Lowest energy at 5 flux quanta per cell in an oblique lattice with plane group p2

A spinless charge in the infinite plane has H = (−i∇ − A)² + V, with

V = 0.3 C₁ + 0.2 C₂
C₁ = cos y
C₂ = cos(x − y)

The coordinates are the phases bᵢ·r of the cell's reciprocal basis, so ∇² = ∂x² + 0.5∂x∂y + 2∂y², with energies in units of ħ²b₁²/2m. Reciprocal vectors G = (h, j) have integer entries, and |G|² = h² + 0.5hj + 2j². Lengths are in units of 1/b₁. The field B = curl A is uniform, and B times the cell's area is 2π × 5. Bound the bottom E₀ of the spectrum.

Bounds are rounded outwards (lower ones down, upper ones up) unless marked ≈, and the factors exp(−X/2) and √(1 − exp(−X)) below are rounded up. Percentages come from the printed numbers.

The cell's area is 4π²/√1.9375, so B ≈ 1.10767153, and without V the Landau levels are (2n + 1)B. Term by term, V ≥ v = −(0.3×1 + 0.2×1) = −0.5. Hence E₀ ≥ B + v ≥ 0.607. By the diamagnetic inequality, E₀ is also at least its value with no field, which plane waves put above −0.031. To mix the two, let K = (−i∇ − A)² ≥ B and write H = 0.9K + (0.1K + V). The bracket is at least the bottom of −0.1∇² + V, which plane waves put above −0.228. So E₀ ≥ 0.9B − 0.228 ≥ 0.768, better than either.

Let P project on the lowest Landau level. It turns a wave exp(iG·r) into exp(−X/2) times a unitary, with X = |G|²/2B. These are the waves of V and V²:

wave | G² | sum of coefficients' sizes ≤ | X | exp(−X/2) ≤
C₁ | 2 | 1 | 0.903 | 0.637
C₂ | 2.5 | 1 | 1.13 | 0.569
C₃ = cos x | 1 | 1 | 0.4514 | 0.798
C₄ = cos(x − 2y) | 8 | 1 | 3.61 | 0.165
C₅ = cos 2y | 8 | 1 | 3.61 | 0.165
C₆ = cos(2x − 2y) | 10 | 1 | 4.51 | 0.105

So ‖PVP‖ ≤ 0.3×0.637 + 0.2×0.569 = 0.3049. Each wave leaks out of the level with amplitude √(1 − exp(−X)), so the squared coupling to higher levels is at most (0.3×0.772 + 0.2×0.823)² ≤ 0.157. It's also at most ‖PV²P‖, and
V² = 0.065 + 0.06 C₃ + 0.06 C₄ + 0.045 C₅ + 0.02 C₆
makes that at most 0.065 + 0.06×0.798 + 0.06×0.165 + 0.045×0.165 + 0.02×0.105 ≤ 0.133. The two blocks of H are at least B − 0.3049 ≥ 0.8027 and 3B + v ≥ 2.8230. The 2×2 matrix with that diagonal and squared coupling 0.133 gives E₀ ≥ 0.738, which is no improvement. From above, the level's Gaussian state damps each wave by exp(−X). Centred at (0, 1)π, where C₁ ≈ −1.00 and C₂ ≈ −1.00, it gives E₀ ≤ 0.922.

The unitaries for (1, 0) and (0, 1) commute up to exp(±2πi × 1/5), so they reduce to 5×5 clock and shift matrices, times phases exp(iθ₁) and exp(iθ₂). Now let P keep N levels. At each θ, Ritz's method gives an upper bound. Any E < (2N + 1)B + v is a lower one if no eigenvalue falls below it on subtracting [PV²P − (PVP)²]/[(2N + 1)B + v − E] (Schur). The best state's energy is stationary in θ, so a grid of half-spacing δ misses it by at most ½Σ|V(G)|(|h| + |j|)²δ² ≈ 0.550δ², an allowance that the lower bounds include.

N | (2N + 1)B + v | E₀ ≥ | E₀ ≤ | width/(B − E₀) | allowance for θ | time
1 | 2.82 | 0.854 | 0.877 | 9.4% | 7.4×10⁻⁵ | 0.5 s
2 | 5.04 | 0.8628 | 0.8689 | 2.5% | 7.4×10⁻⁵ | 0.5 s
4 | 9.47 | 0.86397 | 0.86417 | 0.082% | 8.3×10⁻⁶ | 0.8 s
8 | 18.33 | 0.8639901 | 0.8639988 | 0.0036% | 8.3×10⁻⁶ | 1.7 s

So 0.8639901 ≤ E₀ ≤ 0.8639988, and the lattice lowers the energy by between 0.2436727 and 0.2436815. The lowest level's upper bound alone finds 95% of the proved 0.2436727. At other fields:

flux quanta | B | E₀ | B − E₀
0 | 0 | [−0.031, −0.030] | [0.030, 0.031]
3 | 0.6646 | [0.487, 0.488] | [0.176, 0.178]
5 | 1.10767153 | [0.8639901, 0.8639988] | [0.2436727, 0.2436815]
10 | 2.2153 | [1.875, 1.877] | [0.338, 0.341]